Local energies of the XYZ chain in a field

Each site n ∈ ℤ has a spin ½, with Pauli matrices Xₙ, Yₙ, Zₙ, and

H = Σₙ [ZₙZₙ₊₁ + 0.5 YₙYₙ₊₁ − 2 XₙXₙ₊₁ − Xₙ].

Bound the ground-state energy per site, e, by Barta's inequality with Jastrow functions.

Bounds are rounded outwards (lower ones down, upper ones and ⟨H⟩ up), but a fraction's decimal after ≈ is rounded to the nearest. Gaps come from the printed bounds.

No off-diagonal element in the z basis is positive. The ground state is then nonnegative, so for any ψ > 0, e is an average of the local energy Hψ/ψ per site over configurations, and at least its minimum.

For ψ = 1 the local energy is −2.5 on the repeated pattern ↑, −3.5 on ↑↓, −19/6 on ↑↑↓ and −3 on ↑↑↑↓, and a search of all patterns finds nothing lower than −3.5.

For ψ = Πₙ u^((1/2) ZₙZₙ₊₁), lowering Zₙ and lowering Zₙ₊₁ multiplies ψ by u^(−Zₙ₋₁ − Zₙ₊₂); lowering Zₙ and raising Zₙ₊₁, by u^(−Zₙ₋₁ + Zₙ₊₂); lowering Zₙ, by u^(−Zₙ₋₁ − Zₙ₊₁) (with the values before the move).

pattern | local energy | at u = 12/13
↑ | 1 − 3.5u⁻² | −3.1076
↑↓ | −1 − 2.5u² | −3.1302
↑↑↓ | −2 − (7/6)u² | −2.9941
↑↑↑↓ | −2.5 − 0.25(u⁻² + u²) | −3.0064

Each piece of the local energy depends on at most four consecutive spins, so a configuration is a path through overlapping words, and the lowest is a cycle. The table shows a few, including the lowest from a search of them all, the pattern ↑↓, so e ≥ −529/169 ≈ −3.1302.

A matrix-product state of bond dimension 8 gives e ≤ −3.021583. Each row below optimizes one factor for every product of z components of its type and of even degree. The factors printed above were simplified, so a row of the same type can do better. A gap is the distance to −3.021583 as a fraction of |e| ≈ 3.021583.

products | factors | e ≥ | gap | some lowest patterns | ⟨H⟩ in ψ | time
pairs, distance ≤ 1 | 1 | −3.123 | 3.4% | ↑, ↑↓ | −3.02109 | 0.01 s
pairs, distance ≤ 2 | 2 | −3.037 | 0.51% | ↑↓, ↑↑↓↓, ↑↑↑↑↓↓↓↓ | −3.02155 | 0.01 s
pairs, distance ≤ 3 | 3 | −3.037 | 0.51% | ↑, ↑↓, ↑↑↓↓ | −3.02155 | 0.02 s
pairs, distance ≤ 4 | 4 | −3.0293 | 0.26% | ↑, ↑↓, ↑↑↓↓ | −3.02156 | 0.02 s
pairs, distance ≤ 5 | 5 | −3.0289 | 0.24% | ↑, ↑↓, ↑↑↓↓ | −3.02156 | 0.04 s
pairs, distance ≤ 6 | 6 | −3.0286 | 0.23% | ↑, ↑↓, ↑↑↓↓ | not computed | 0.2 s
degree ≤ 4, distance ≤ 5 | 15 | −3.02210 | 0.017% | ↑↓, ↑↑↓↓, ↑↑↑↓↓ | −3.021583 | 0.2 s
degree ≤ 4, distance ≤ 6 | 26 | −3.02191 | 0.011% | ↑↓, ↑↑↓↓, ↑↓↓↓↓ | not computed | 1 s

So local energies and that state give −3.02191 ≤ e ≤ −3.021583. The lower bound comes from the optimized factors of the row “degree ≤ 4, distance ≤ 6”, by a separate certificate that is not printed. For comparison, locally translation-invariant density matrices on six spins give e ≥ −3.021616 (0.1 s), a gap of 0.000033, which is 9.9 times narrower than the 0.000327 of local energies. Altogether, with those density matrices, −3.021616 ≤ e ≤ −3.021583.